Gap of a frustration-free condensate with 3 modes

N bosons with annihilators a, b, c have the Hamiltonian H/N, where H = B₁†B₁ + B₂†B₂ + B₃†B₃ + B₄†B₄ + B₅†B₅ + B₆†B₆ and
B₁ = a² − ac
B₂ = 4a² − b²
B₃ = ab − bc
B₄ = ab − 2c²
B₅ = 4ac − b²
B₆ = bc − 2c²
Bound the least nonzero level Δ as N → ∞.

All bounds are rounded outwards (lower ones down, upper ones up). The percentage width comes from the printed bounds.

H is a sum of positive terms hᵢⱼ, one for each pair of particles. On monomials in the creation operators it acts by differentiation, and is an integer matrix. Two particles: H = [[34,−1,−8], [−2,17,−8], [−8,−4,4]] on a²,ac,b²; H = [[2,−1,−4], [−1,2,−4], [−2,−2,16]] on ab,bc,c². So a pair term has norm 36.

Upper bounds. A condensate φ on which every B vanishes has zero energy. Move one boson to an eigenvector of the weighted sum of ∇B∇Bᵀ/|φ|². That state is an eigenstate of H/N up to an error of order 1/√N, so each nonzero eigenvalue x is at least Δ. For example, by amplitudes a:b:c,
1:2:1 has [[89,−46,3], [−46,34,−22], [3,−22,41]]/6, x(3x² − 82x + 455) = 0, so Δ ≤ (41 − 2√79)/3 ≤ 7.7413.

Lower bounds. H² sums products of pair terms that coincide (≥ 0), share one particle (T) or are disjoint (R ≥ 0). If T + tR ≥ κH for n particles and some fixed t, averaging over the n-subsets of N particles gives T + tR(n − 3)/(N − 3) ≥ κH(N − 2)/(n − 2). For large N the left side is at most H², so Δ ≥ κ/(n − 2). For n = 3, κ is the least generalized eigenvalue away from the zero mode. On the class of connected states on which H acts:
a³,a²b,a²c,ab²,abc,ac²,b³,b²c,bc²,c³: H = [[102,0,−2,−8,0,0,0,0,0,0], [0,38,0,0,−2,−4,−24,0,0,0], [−6,0,68,−8,0,−2,0,−8,0,0], [−24,0,−8,8,0,0,0,−2,−4,0], [0,−4,0,0,21,−4,−24,0,−2,−12], [0,−4,−2,0,−2,50,0,−8,0,0], [0,−8,0,0,−4,0,12,0,0,0], [0,0,−8,−2,0,−8,0,8,−4,0], [0,0,0,−4,−1,0,0,−4,20,−12], [0,0,0,0,−2,0,0,0,−4,48]], T = [[6942,0,−238,−568,0,4,0,32,32,0], [0,412,8,0,1,−276,−264,32,4,24], [−714,8,2900,−392,4,−134,0,−280,64,0], [−1704,0,−392,202,4,32,0,40,−36,48], [0,2,8,8,230,−200,−240,40,−42,−600], [12,−276,−134,32,−100,1674,144,−296,36,24], [0,−88,0,0,−40,48,96,0,8,48], [96,32,−280,40,20,−296,0,74,−36,48], [96,4,64,−36,−21,36,24,−36,184,−600], [0,8,0,16,−100,8,48,16,−200,1560]], κ = −11.45
That proves nothing.

Lower bounds on Δ as n grows. Knabe's version uses only the n-particle gap ε and the pair term's norm, and the other columns are κ/(n − 2):
n | largest matrix | gap ε of H ≥ | Knabe (ε − 36)/(n − 2) | t = 0 | t = 1 | t = 100 | seconds
3 | 10 | 1.145 | none | fails (≈ −11) | fails (≈ −11) | fails (≈ −11) | 0.01
4 | 15 | 3.46 | none | fails (≈ −7.1) | fails (≈ −5.4) | 3.28 | 0.02
5 | 21 | 6.852 | none | fails (≈ −5.1) | fails (≈ −2.8) | 7.57 | 0.02
7 | 36 | 16.65 | none | fails (≈ −2.9) | 0.183 | 7.685 | 0.03
10 | 66 | 38.74 | 0.3425 | fails (≈ −1.3) | 2.84 | 7.711 | 0.04
15 | 136 | 95.31 | 4.56 | fails (≈ −0.18) | 6.09 | 7.724 | 0.08
25 | 351 | 181.8 | 6.33 | 0.709 | 7.21 | 7.7320 | 0.6

So 7.7320 ≤ Δ ≤ 7.7413, a width of 0.12% of the upper bound. A worst state (uncertified) at n = 25, t = 100 has mean composition 17:64:19%, against 17:67:17% (100% in all before rounding) for the best condensate above.